Delsarte–Yudin bounds for 84 axes on ℝP⁷ with the long-range repulsion −r

N = 84 undirected axes in ℝ⁸ act as classical particles. Two at an angle θ have the distance r = sin θ. The energy E sums −r over all 3486 pairs, and E₀ is its minimum.

Bounds are rounded outwards (lower ones down, upper ones up). Gaps come from the printed bounds.

With t = cos²θ, a pair has f(t) = −(1 − t)^(1/2). The zonal polynomials of ℝP⁷ are P₁ = (8t − 1)/7, P₂ = (40t² − 20t + 1)/21, P₃ = (896t³ − 840t² + 180t − 5)/231, P₄ = (3840t⁴ − 5376t³ + 2240t² − 280t + 5)/429, … By the addition theorem, each structure factor S_k = 1 + (1/42) Σ_pairs P_k(t) is a sum of squares. For h = Σ c_k P_k,
E = 3528 c₀ − 42 h(1) + Σ_pairs (f − h) + 42 Σ_(k≥1) c_k S_k,
so E₀ ≥ 3528 c₀ − 42 h(1) if h ≤ f and c₁, c₂, … ≥ 0.

Where should h touch f? The uniform moments are ⟨t^j⟩ = 1/8, 3/80, 1/64, … If S₁ to S_m vanished, a particle's 83 partners would have Σ t^j = 84⟨t^j⟩ − 1 = 19/2, 43/20, 5/16, … up to j = m. Rule m, the Gauss or Radau quadrature for these sums, puts w partners at each root t of a polynomial. As f's derivatives are nonnegative, its Hermite interpolant there is an h ≤ f. Each has c_k ≥ 0, and proves E₀ ≥ 42 Σ w f. The last column is the rule's own 1 + Σ w P_(m+1)(t), which no real configuration can make negative. All entries are calculated from the unrounded t and w.
m | polynomial | t (w) | f(t) | lower bound | S_(m+1)
1 | 166t − 19 | 0.114 (83) | −0.9410 | −3280.44 | −2.0
2 | t(190t − 43) | 0 (41.02), 0.226 (41.98) | −1.000, −0.8796 | −3273.721 | 0.68
At m = 3, 160t² − 10t − 3 has a root outside (0, 1). Rule 2 has S₄ = 1.9, S₅ = 0.28, S₆ = 1.3, S₇ = 0.96, S₈ = 0.95, and nothing negative up to k = 14, so by duality those degrees add nothing.

For an explicit h of degree 2, round the nodes to 0, 0.25, 0.25 (doubled where h is tangent). Calculated unrounded and shown to 6 decimals, f's divided differences are
order 0: −1, −0.866025, −0.866025
order 1: 0.535898, 0.57735
order 2: 0.165808
h = −1 + 0.535898t + 0.165808t(t − 0.25)
= −1 + 0.494447t + 0.165808t²
= −0.931976 + 0.505181 P₁ + 0.087049 P₂.
Here f − h = t(t − 0.25)² f⁽³⁾(ξ)/6 ≥ 0, h(1) = −0.339746 and E₀ ≥ −3273.75.

The best of 509 numerical descents has, numerically, 36 kinds of site, with t from 0 to 0.408. Its verified energy gives −3273.721 ≤ E₀ ≤ −3273.553. Random positions average −3246.46, so the correlation energy (the amount that the upper bound saves) is 27.09. Relative to the correlation energy, the gap is 25% at degree 1 and 0.62% at 2.

Of the remaining gap of 0.168, Σ (f − h) supplies 92.6% (all shares are uncertified, and from unrounded values). Here the trial's pairs are assigned to the relaxed optimum's nearest shell in t:
r | partners, relaxed | partners, trial | share of gap
0.880 | 42.0 | 38.43 | 47.3%
1.000 | 41.0 | 44.57 | 45.3%
The S_k supply 7.4%. Forbidding P_k at degree 2 adds the last column to the relative gap. A 0 means zero within the solvers' tolerance.
k | c_k | relaxed S_k | trial S_k | share of gap | loss
1 | 0.504 | 0 | 1.5×10⁻⁵ | 0.2% | 783%
2 | 0.0845 | 0 | 0.0034 | 7.2% | 25%

No slack term can exceed the gap, so a ground state has every r ≥ 0.2 (by interval bounds on the last f − h; the trial's least is 0.770) and S₁ ≤ 0.168/(42c₁) ≤ 0.0080.